A strict-correlation bound on the ground state of two electrons hopping on 11 sites of a square lattice

A finite lattice model has two spin-½ electrons, at most two per site. The sites are A (1,0), B (2,0), C (0,1), D (1,1), E (2,1), F (1,2), G (2,2), H (3,2), J (1,3), K (2,3), L (3,3):

    A B
  C D E
    F G H
    J K L

The Coulomb pair energy 100/r is rounded to w = 100, 71, 50, 45, 35, 33, 32, 28 at squared distances r² = 1, 2, 4, 5, 8, 9, 10, 13. A pair on one site has w = 200. With n_i counting the particles on site i, the Hamiltonian is Ĥ = T + W, where W is the total repulsion and T hops with amplitude −t = −5 along the bonds AB, AD, BE, CD, DE, DF, EG, FG, FJ, GH, GK, HL, JK, KL. E₀ is its lowest eigenvalue.

Bounds are rounded outwards (lower ones down, upper ones up). Gaps come from the printed numbers.

The pair energies are
    A   B   C   D   E   F   G   H   J   K   L
A 200 100  71 100  71  50  45  35  33  32  28
B     200  45  71 100  45  50  45  32  33  32
C         200 100  50  71  45  32  45  35  28
D             200 100 100  71  45  50  45  35
E                 200  71 100  71  45  50  45
F                     200 100  50 100  71  45
G                         200 100  71 100  71
H                             200  45  71 100
J                                 200 100  50
K                                     200 100
L                                         200

Upper bounds. Without hopping, a best configuration (list of occupied sites) is AL, with repulsion 28, so E₀ ≤ 28. A trial vector from diagonalizing 121 states of least |S_z| gives E₀ ≤ 15.32, with ⟨n⟩ = A 0.49, B 0.25, C 0.08, D 0.15, E 0.03, F 0.01, G 0.03, H 0.09, J 0.09, K 0.30, L 0.48. Gaps are relative to the 12.68 that hopping gains.

Lower bounds. For any potential u, Ĥ = (T + Σ u_i n_i) + (W − Σ u_i n_i). The first part describes free fermions, and is at least the sum of its lowest filled levels, which are rounded down here. The second is classical, and is at least its minimum over the 66 configurations.
1. Take u = 0. The filled levels sum to −2·14.19 = −28.38. The classical minimum is 28, at AL (tied with CL). So E₀ ≥ −0.38 (gap 124%).
2. Take the mean field of the trial occupations, Σ_{j≠i} w_ij ⟨n_j⟩ + 100⟨n_i⟩, rounded and shifted: u = (25, 22, 0, 32, 30, 16, 32, 23, 4, 29, 22). The filled levels sum to −2·0.90 = −1.80. The classical minimum is 32 − 54 = −22, at AK. So E₀ ≥ −23.80 (gap 309%).
3. Maximize over u, which is Kohn–Sham theory with the strictly correlated functional, and round: u = (1, 2, 0, 8, 15, 16.5, 17.5, 5.5, 3.5, 4.5, 0.5). The filled levels sum to −2·7.09 = −14.18. The classical minimum is 45 − 18.5 = 26.5, at AG (tied with AK, AL, BF, BJ, BK, CH, DL and EJ). So E₀ ≥ 12.32 (gap 24%).

Before u is rounded, mixtures of the free ground states and of the classical minima share one density, A 0.35, B 0.23, C 0.12, D 0.23, E 0.08, F 0.06, G 0.08, H 0.12, J 0.13, K 0.28, L 0.33 (uncertified; rounding makes them total 2.01). The determinant of the filled levels is itself a trial state, with energy at most 52.7, which is worse than not hopping at all. The gap of 3.00 has two sources: the trial vector lies 1.65 above step 3's sum of levels and 1.35 above its classical minimum. Eight of the vector's likeliest configurations are
configuration | repulsion W | Σu | W − Σu above its minimum | probability
AL | 28 | 1.5 | 0 | 0.229
AK | 32 | 5.5 | 0 | 0.152
BL | 32 | 2.5 | 3 | 0.094
BK | 33 | 6.5 | 0 | 0.093
DL | 35 | 8.5 | 0 | 0.091
AH | 35 | 6.5 | 2 | 0.047
CL | 28 | 0.5 | 1 | 0.045
AJ | 33 | 4.5 | 2 | 0.040

Changing the hopping, with u optimized anew and each gap relative to that hopping's gain:
t | E₀ ≥, with u = 0 | E₀ ≥, best u | E₀ ≤ | gap
2 | 16.6 | 24.18 | 25.07 | 30%
5 | −0.4 | 12.32 | 15.32 | 24%
20 | −85.6 | −66.15 | −51.03 | 19%
50 | −255.8 | −232.81 | −207.83 | 11%
200 | −1107.2 | −1081.67 | −1049.12 | 3.0%